Six protons and seven neutrons in the 0f7/2 shell with a delta force: bounds on the lowest I = 5/2, T = 1/2 level

Six protons and seven neutrons occupy one j = 7/2 orbit, a finite basis of 16 states, as in the simplest model of ⁵³Fe on a ⁴⁰Ca core. In MeV,
H = −2 n₀ − 1.05 n₁ − 0.48 n₂ − 0.49 n₃ − 0.23 n₄ − 0.47 n₅ − 0.12 n₆ − 0.82 n₇,
where n_J counts the pairs of angular momentum J = 0, …, 7 (isospin 1 for even J, 0 for odd). The pair energies are those of an attractive contact force, scaled and rounded. Bound E, the lowest of the two levels with total spin I = 5/2 and isospin T = 1/2.

After allowing for any numerical error, bounds are rounded outwards (lower ones down, upper ones up), and the certificate's collected terms down. Gaps and percentages come from the printed numbers.

⟨H⟩ depends only on the mean n_J ≥ 0, so minimizing it under any conditions that every state obeys bounds E from below. There are 13·12/2 = 78 pairs, so E ≥ 78·(−2) = −156. Written as a sum over pairs, T² fixes Y = n₀ + n₂ + n₄ + n₆ at T(T + 1)/2 + 3·13·11/8 = 54. Likewise I² fixes X = 2 n₁ + 6 n₂ + 12 n₃ + 20 n₄ + 30 n₅ + 42 n₆ + 56 n₇ at I(I + 1) + 13·11·j(j + 1) = 35/4 + 9009/4 = 2261. These sum rules give −86.64, at n₀ = 193/6, n₆ = 131/6 and n₇ = 24.

The square of the rank-k multipole operator (k = 2, …, 7) can't be negative. Recoupled into pairs, it is G_k = 13 + 2 Σ R_k(J) n_J ≥ 0, with R_k(J) = −8(−1)^J{7/2 7/2 J; 7/2 7/2 k} (a 6j symbol). The isovector one (k ≥ 1) is G′_k = 39 + 2 (Σ_(J even) − 3 Σ_(J odd)) R_k(J) n_J ≥ 0. The three holes form pairs too. In a channel of w = 2J + 1 (singlet) or 3(2J + 1) (triplet) states, reordering the operators counts h_J = n_J + w(1 − 2·13/16) ≥ 0 of them, so n₀ ≥ 15/8, n₁ ≥ 15/8, n₂ ≥ 75/8, n₃ ≥ 35/8, n₄ ≥ 135/8, n₅ ≥ 55/8, n₆ ≥ 195/8 and n₇ ≥ 75/8. The SO(5) quasi-spin Casimir gives n₀ = [(13 − v)(9 − v)/4 + t(t + 1) − 3/4]/8 at seniority v and reduced isospin t. State counting allows (v, t) = (3, 1/2), so n₀ = 15/8.

Of these 22 inequalities the minimum violates 14. Each step imposes the violated one that raises the bound most. Only the closest runners-up are named, and bounds come from the unrounded minima.
1. Imposing n₀ ≤ 15/8 gives E ≥ −42.41, at n₀ = 15/8, n₂ ≈ 35.34, n₆ ≈ 16.78 and n₇ = 24. In its place, G′₃ (which was −78) would give −59.14, G₇ (which was −51) would give −59.34 and G₅ (which was −56) would give −61.61.
2. Imposing n₅ ≥ 55/8 gives E ≥ −38.22, at n₀ = 15/8, n₂ = 243/8, n₅ = 55/8, n₆ = 87/4 and n₇ = 137/8. In its place, n₃ ≥ 35/8 would give −39.04, G₆ (which was −7.6) would give −39.14 and G′₁ (which was −123) would give −39.64.
3. Imposing n₃ ≥ 35/8 gives E ≥ −34.85, at n₀ = 15/8, n₂ = 901/36, n₃ = 35/8, n₅ = 55/8, n₆ ≈ 27.10 and n₇ = 51/4. In its place, G′₄ (which was −18) would give −36.03.
4. Imposing n₄ ≥ 135/8 gives E ≥ −32.99, at n₀ = 15/8, n₂ ≈ 14.715, n₃ = 35/8, n₄ = 135/8, n₅ = 55/8, n₆ ≈ 20.535 and n₇ = 51/4. In its place, G′₃ (which was −21) would give −33.09.
5. Imposing n₆ ≥ 195/8 gives E ≥ −32.20, at n₀ = 15/8, n₁ ≈ 2.56, n₂ = 87/8, n₃ = 35/8, n₄ = 135/8, n₅ = 55/8, n₆ = 195/8 and n₇ ≈ 10.19. In its place, G′₁ (which was −28) would give −32.35.
Now all 22 hold. For a certificate, subtract the conditions with rounded multipliers, collect terms, and give all 78 pairs the lowest coefficient:
H ≥ H − 1.4944 (15/8 − n₀) − 0.46074 h₅ − 0.51741 h₃ − 0.19037 h₄ − 0.20667 h₆ − 0.55296 (Y − 54) − 0.0042593 (X − 2261)
≥ 50.3694 − 1.0586 n₀ − 1.0586 n₁ − 1.0586 n₂ − 1.0586 n₃ − 1.0586 n₄ − 1.0586 n₅ − 1.0586 n₆ − 1.0586 n₇
≥ 50.3694 − 78·1.0586 ≥ −32.21. The unrounded certificate, which isn't printed, proves the stronger −32.20.
Leaving out one group at a time, the linear program falls to −34.37 without seniority and to −33.29 without the hole pairs, and can spare the G′_k, the even-rank G_k or the odd-rank G_k.

Trial states in this sector bound E from above. One of greatest G₂, with n_J ≈ 1.88, 2.79, 9.76, 4.92, 17.00, 6.92, 25.37, 9.38, gives E ≤ −31.66. The best I = 5/2, T = 1/2 vector in 19 determinants (40 ms), with n_J ≈ 1.88, 2.98, 9.54, 4.52, 17.44, 7.12, 25.15, 9.38, gives E ≤ −31.73. The best vector's excess of 0.48 MeV over −32.21 comes from the certificate's terms (multiplier times value in the unrounded state), led by 0.20667·0.770 for h₆ (33%), 0.46074·0.246 for h₅ (24%), 0.19037·0.565 for h₄ (22%) and 0.51741·0.149 for h₃ (16%). The other 5% is rounding.

For O of the form a†a†a† (T1) or a†a†a (T2), the three-body terms of O†O + OO† ≥ 0 cancel, which leaves 37 matrix conditions on the n_J, of size ≤ 8. Step 5 satisfies them all, so they gain nothing.
conditions | E ≥ | gap | time
sum rules | −86.64 | 2921% | <1 ms
linear program | −32.20 | 25% | 3 ms
+ T1 | −32.20 | 25% | 20 ms
+ T2 | −32.20 | 25% | 40 ms
Gaps to the upper bound are shares of the 1.88 MeV spread of the pair energies. So −32.20 ≤ E ≤ −31.73 MeV, with the lower bound from the unrounded certificate.

Nearby spins have these numbers of levels, two lower bounds and upper bound.
I | levels | linear program | + T1, T2 | E ≤
1/2 | 1 | −32.23 | −32.23 | −31.16
3/2 | 1 | −32.22 | −32.22 | −31.44
5/2 | 2 | −32.20 | −32.20 | −31.73
7/2 | 3 | −33.85 | −33.85 | −33.51
9/2 | 2 | −32.13 | −32.13 | −31.97
11/2 | 2 | −32.09 | −32.09 | −31.70
13/2 | 2 | −32.01 | −31.98 | −31.47
15/2 | 1 | −31.86 | −31.85 | −31.48
The lowest T = 1/2 level lies at or below −33.51. Run on all 10 possible spins, listed or not, the linear program proves that it has I = 7/2, the least bound among the rest being −32.23 at I = 1/2.